A Landau-level droplet of six spin-polarized fermions at L = 51 with dipolar repulsion: bounds from smaller clusters

Six spin-polarized fermions in the plane are restricted to one Landau level, with orbitals of angular momentum 0, 1, 2, … and total angular momentum L = 51, which leaves 2,432 states. A pair of relative angular momentum m (odd) has the energy V_m = 2(2m − 3)!!/(2m)!!, which is 1/r³ in the lowest level, scaled. Bound the least interaction energy E.

Bounds are rounded outwards (lower ones down, upper ones up), the certificate's constant down, and the first term of each S(x) up. Gaps come from the printed numbers.

The energy is Σ V_m n_m, where n_m ≥ 0 is the mean number of pairs with that m, so conditions on the n_m bound it from below. The m of the 15 pairs sum to 6/2 times the part of L that isn't in the centre of mass, so Σ m n_m ≤ 6·51/2 = 153, a mean m ≤ 51/5. The optimum, on the convex hull of V_m, is n₉ = 6 and n₁₁ = 9, with V₉ = 715/32768 and V₁₁ ≈ 0.01602, so E ≥ 6·(715/32768) + 9·0.01602 → 0.27.

The guiding-centre structure factor at wave number √x is a mean square. Averaged over directions, that says S(x) = 3 exp(x/2) + Σ n_m L_m(x) ≥ 0, with Laguerre's L_m. With the first term rounded up, that optimum has S(0.3) ≈ 3.49 + 6·(−0.418) + 9·(−0.465) ≈ −3.2. Imposing it at 19 points up to x = 5 gives 0.47, at n₅ ≈ 5.34, n₇ ≈ 4.77 and n₁₉ ≈ 4.89 (rounded afterwards). The rounded certificate is V_m ≥ 0.1038 − 0.0052 m + 0.077 L_m(0.4) for m = 1, 3, …, 51, so E ≥ 15·0.1038 − 0.0052·153 − 0.077·3.67 ≥ 0.47.

Clusters give another bound. Let e_k(M) be the least energy of k particles with angular momentum M. Any k of the six have the same energy per pair as the whole, and a mean internal M ≤ 51(k − 1)/5, so the lower convex hull of e_k over all M ≤ 51 bounds that energy. Only M near the mean are listed, but the hull also takes in the others, bounded by diagonalization or by the hull for k − 1.
k = 3, mean M ≤ 102/5: for M = 16 to 25, e₃ ≥ 0.1009, 0.1009, 0.0739, 0.0739, 0.0739, 0.0571, 0.0571, 0.0571, 0.0459, 0.0459. The hull rests on M = 18 and 21, so E ≥ (15/3)·[(1/5)·0.0739 + (4/5)·0.0571] ≥ 0.30.
k = 4, mean M ≤ 153/5: for M = 26 to 35, e₄ ≥ 0.2098, 0.2098, 0.2064, 0.2064, 0.1618, 0.1618, 0.1592, 0.1592, 0.1303, 0.1303. The hull rests on M = 30 and 34, so E ≥ (15/6)·[(17/20)·0.1618 + (3/20)·0.1303] ≥ 0.39.

From above, the best single configuration, in the orbitals 0, 8, 9, 10, 11, 13, has n₁, n₃, …, n₁₅ ≈ 1.02, 2.16, 3.03, 1.95, 0.99, 0.77, 0.80, 0.88 and, from all its unrounded n_m, E ≤ 1.60. Diagonalization gives 0.0008, 2.74, 2.73, 1.64, 1.24, 1.17, 1.20, 1.14 and E ≤ 0.64.
bound | largest matrix | E ≥ | gap/0.64 | time
pairs | 1 | 0.27 | 58% | –
pairs and S(x) | 1 | 0.47 | 27% | 20 ms
k = 3 | 52 | 0.30 | 53% | 20 ms
k = 4 | 478 | 0.39 | 39% | 0.2 s

For L = 48 to 53, the best of these methods, rerun at each L (reaching k = 5, 4, 4, 4, 4 and 4, with clusters capped at 1,600 states), put E in [0.58, 0.73], [0.51, 0.70], [0.49, 0.65], [0.47, 0.64], [0.46, 0.64], [0.44, 0.62].